Closed-form bounds for a 16-site piece of the square lattice in the Hubbard model

The sites, with one orbital each, lie on a square grid:

 1   2   3   4
 5       6   7   8
 9  10      11  12
13  14  15  16

The 19 nearest-neighbour bonds are 1–2–3–4, 6–7–8, 9–10, 11–12, 13–14–15–16, 1–5, 3–6, 4–7, 5–9, 7–11, 8–12, 9–13, 10–14 and 11–16. The Hamiltonian is H = −t Σ hᵢⱼ + U Σ nᵢ↑nᵢ↓, where hᵢⱼ = Σσ (c†ᵢσ cⱼσ + h.c.) hops along a bond. Here t = 1 and U = 8, so energies are in units of t.

We bracket E₀, the lowest energy of this finite lattice model with 16 electrons, from the bond graph and its spectrum. Working figures are rounded, while bounds come from interval arithmetic.

Bounds are rounded outwards (lower ones down, upper ones up), and working figures to the nearest. Gaps and percentages come from the printed bounds, and a percentage after “at least” is rounded down.

The graph is bipartite, with the nine sites 2, 4, 5, 6, 8, 10, 11, 13 and 15 on one sublattice and seven on the other, so by Lieb's theorem the ground state has spin 1. Its adjacency matrix A has two zero eigenvalues, and the others are ±x, where y = x² solves y⁷ − 19y⁶ + 136y⁵ − 459y⁴ + 749y³ − 538y² + 118y − 4 = 0. So x = 2.5692, 2.2855, 1.8842, 1.3393, 1.2227, 0.5438 and 0.2030. Dropping the repulsion gives E₀ ≥ −2Σx ≥ −20.096.

At half filling the repulsion equals 4Σ(nᵢ − 1)². Give each site all of its repulsion and half of each hop. Its d neighbours act as one orbital with hopping √d/2, so that star's lowest energy is 2 − √(4 + d). With 11 of degree 2, four of degree 3 and one of degree 4, E₀ ≥ −11×0.4495 − 4×0.6458 − 0.8285 = −8.3562.

Langer and Mattis's bound splits H − 32 by spin, into two copies of Tσ + 2Σsᵢ(nᵢσ − ½), where Tσ is one spin's hopping and sᵢ = 2nᵢ,−σ − 1 = ±1 is conserved. With s the diagonal matrix of those signs, each is at least −½tr√(A² + 4 − 2(As + sA)). Changing sign on one sublattice reverses only the last term, so by concavity it can be dropped:
E₀ ≥ 32 − tr√(A² + 4) ≈ 32 − 2(3.2559 + 3.0370 + 2.7478 + 2.4070 + 2.3441 + 2.0726 + 2.0103) − 2×2 = −7.7494, and the certified bound is E₀ ≥ −7.750.

For upper bounds, let the two spins fill the negative levels of −A with opposite staggered potentials ±Δ. At Δ = 3.7, with ω = √(x² + Δ²), each eigenvalue ±x contributes −x²/ω to the hopping energy and Δ/ω to the total staggered moment.

x | eigenvalues | ω | x²/ω | Δ/ω
2.5692 | 2 | 4.5045 | 1.4654 | 0.8214
2.2855 | 2 | 4.3490 | 1.2011 | 0.8508
1.8842 | 2 | 4.1521 | 0.8550 | 0.8911
1.3393 | 2 | 3.9349 | 0.4559 | 0.9403
1.2227 | 2 | 3.8968 | 0.3836 | 0.9495
0.5438 | 2 | 3.7397 | 0.0791 | 0.9894
0.2030 | 2 | 3.7056 | 0.0111 | 0.9985
0.0000 | 2 | 3.7000 | 0.0000 | 1.0000

The hopping energy is −8.9024, and the moment per site is m = 0.93013. Each site's double occupancy is (1 − mᵢ²)/4, and uneven moments only lower the total, so this spin-density wave's repulsion is at most 32(1 − m²) ≈ 4.3155, and E₀ ≤ −4.586. A self-consistent unrestricted determinant reaches −4.594, with |n↑ − n↓| = 0.94 (1, 2, 4, 5, 6, 8, 10, 12, 13, 15, 16), 0.91 (3, 9, 11, 14) and 0.89 (7) on the sites in brackets.

A product of singlets puts the two-electron ground state on 1–5, 3–6, 7–11, 8–12, 9–13, 10–14 and 15–16 (4 − √20 = −0.4721 each), and leaves one electron on each of sites 2 and 4. The other 12 bonds average to zero, so E₀ ≤ −3.304.

With the unrestricted determinant, −7.750 ≤ E₀ ≤ −4.594, a gap of 69% of that state's binding energy from separate sites. A matrix-product state of bond dimension 200 reaches −5.718, so at least 35% of that gap is on the upper side. Redoing the closed-form constructions at other U gives:

U | E₀ ≥ | ≤ spin-density wave | ≤ product of singlets | gap to the best of these
0.5 | −18.491 | −18.139 | −12.358 | 1.9%
1 | −17.125 | −16.235 | −10.930 | 5.5%
2 | −14.871 | −12.870 | −8.652 | 16%
4 | −11.589 | −8.348 | −5.798 | 39%
16 | −4.451 | −2.353 | −1.723 | 89%